28 strictly correlated electrons in a dome-shaped cloud with an exponential core

In continuous three-dimensional space, 28 electrons have a density ρ that is the sum of a part ∝ exp(−2r), holding 1.5, and a part ∝ (1 − r²/16)³ for r < 4, holding 26.5. Pairs at distance d repel with w = 1/d. V is the least mean repulsion of any plan, a joint distribution of the 28 positions with density ρ.

Bounds on V are rounded outwards (lower ones down, upper ones up), and percentages come from the printed numbers unless stated otherwise. Each ⟨1/r⟩_k is rounded up.

A simple plan puts electron k in the k-th concentric shell of unit charge, in a random direction. By Newton's theorem it sees the inner ones as central charges, so V ≤ Σ(k − 1)⟨1/r⟩_k ≤ 1·1.30 + 2·1.07 + 3·0.933 + 4·0.844 + 5·0.778 + 6·0.726 + 7·0.684 + 8·0.648 + 9·0.617 + 10·0.590 + 11·0.565 + 12·0.543 + 13·0.523 + 14·0.505 + 15·0.487 + 16·0.471 + 17·0.456 + 18·0.441 + 19·0.427 + 20·0.413 + 21·0.399 + 22·0.386 + 23·0.372 + 24·0.357 + 25·0.342 + 26·0.324 + 27·0.295 ≤ 172.

Upper bounds. The mean number N(r) within r is 1, 2, … at r = 0.669, 0.866, 1.01, 1.13, 1.24, 1.33, 1.42, 1.50, 1.58, 1.66, 1.73, 1.81, 1.88, 1.95, 2.02, 2.09, 2.16, 2.23, 2.31, 2.39, 2.47, 2.55, 2.64, 2.75, 2.86, 3.00, 3.20. Cut ρ into 2800 thin shells of equal weight, deal them into 100 equally likely configurations, optimize each one's angles and rotate it at random. Placing electrons at N(r) = t, 1 + t, 2 + t, … for 0 < t < 1 gives V ≤ 154.812, the zigzag t, 2 − t, 2 + t, 4 − t, 4 + t, … gives 154.764, and annealing the deal gives 154.698 (20 s).

Lower bounds. Suppose w ≥ g = u(r) + u(r′) + Σ_{l≤L} K_l(r, r′) P_l(cos θ) at all radii and mutual angles θ, where each kernel K_l is positive semidefinite. Summed over all pairs and self-pairs, its term is a sum of squared multipole moments, which average at least those of ρ (zero for l > 0). So V ≥ 27∫ρu + ½∬ρρK₀ − ½Σ∫ρK_l(r, r). A semidefinite program finds g in 22 radial splines, and interval arithmetic checks it everywhere, lowering it slightly where needed. Gaps to the best plan are relative to its repulsion:
L | unknowns | V ≥ | gap | time | g at r = r′ = 1.9
0 | 253 | 105.088 | 32% | 6 s | 0.263
1 | 506 | 139.921 | 9.6% | 11 s | 0.372 + 0.176 cos θ
2 | 759 | 148.245 | 4.2% | 14 s | 0.407 + 0.229 cos θ + 0.085 P₂
3 | 1012 | 152.533 | 1.4% | 15 s | 0.432 + 0.275 cos θ + 0.142 P₂ + 0.059 P₃
4 | 1265 | 153.900 | 0.52% | 18 s | 0.445 + 0.301 cos θ + 0.176 P₂ + 0.088 P₃ + 0.031 P₄
6 | 1771 | 154.575 | 0.080% | 33 s | 0.458 + 0.330 cos θ + 0.218 P₂ + 0.129 P₃ + 0.066 P₄ + 0.027 P₅ + 0.007 P₆
8 | 2277 | 154.578 | 0.078% | 52 s | 0.458 + 0.329 cos θ + 0.218 P₂ + 0.129 P₃ + 0.066 P₄ + 0.027 P₅ + 0.007 P₆
Terms of g under 0.0005 in size are left out.

So 154.578 ≤ V ≤ 154.698. What follows is uncertified. In the best plan, multipole fluctuations account for 3% of the unrounded gap (l = 1), 6% (l = 2), 4% (l = 3), 6% (l = 4), 4% (l = 5) and 4% (l = 6). The rest is any other l, w − g on the plan's pairs, and discretization.

The bound's derivative approximates the Kantorovich potential v = δV/δρ; a trap −v would balance the repulsion. The last three columns are averages over the best plan, for an electron at r and for the count within r:
r | N(r) | ρ | v − v(3.5) | r² × outward force | distance to nearest neighbour | count's variance
0.37 | 0.19 | 0.86 | 8.20 | 0.15 | 1.2 | 0.2
0.55 | 0.59 | 0.77 | 7.95 | 0.50 | 1.1 | 0.3
1.1 | 3.72 | 0.57 | 6.71 | 3.35 | 1.2 | 0.9
1.4 | 6.75 | 0.47 | 5.83 | 6.12 | 1.3 | 0.8
1.6 | 9.21 | 0.40 | 5.19 | 8.31 | 1.3 | 0.7
1.8 | 11.91 | 0.34 | 4.54 | 10.55 | 1.4 | 2.2
2.1 | 16.15 | 0.25 | 3.57 | 14.00 | 1.5 | 1.1
2.3 | 18.89 | 0.20 | 2.95 | 16.10 | 1.5 | 3.6
2.5 | 21.40 | 0.15 | 2.36 | 17.92 | 1.6 | 5.8
2.8 | 24.49 | 0.088 | 1.55 | 19.96 | 1.8 | 0.9
3.3 | 27.35 | 0.022 | 0.396 | 22.47 | 2.0 | 0.8
3.5 | 27.78 | 0.0088 | 0 | 23.24 | 2.1 | 0.2

How closely the rounded series for g follow w at r = r′ = 1.9 (rounded and not yet lowered, they can slightly exceed it):
θ | w | L = 2 | L = 4 | L = 8
15° | 2.016 | 0.705 | 0.986 | 1.138
30° | 1.017 | 0.658 | 0.845 | 0.914
45° | 0.688 | 0.590 | 0.674 | 0.684
60° | 0.526 | 0.511 | 0.526 | 0.524
75° | 0.432 | 0.432 | 0.427 | 0.431
90° | 0.372 | 0.365 | 0.369 | 0.372
105° | 0.332 | 0.314 | 0.332 | 0.331
120° | 0.304 | 0.282 | 0.302 | 0.303
150° | 0.272 | 0.262 | 0.266 | 0.272
180° | 0.263 | 0.263 | 0.263 | 0.264

Each program's dual is a relaxed pair distribution. In any plan 28 + 2⟨Σ_{i<j} P_l(cos θ)⟩ is a mean square, but these distributions need to keep it nonnegative only for l ≤ L:
l | L = 2 | L = 4 | L = 8 | plan
1 | 0.1 | 0.2 | 0.1 | 0.2
2 | 1.0 | 0.4 | 0.7 | 0.8
3 | −358 | 0.5 | 0.5 | 0.9
4 | 270 | 9 | 7 | 7
5 | 22 | −178 | 11 | 6
6 | 261 | 197 | 4 | 7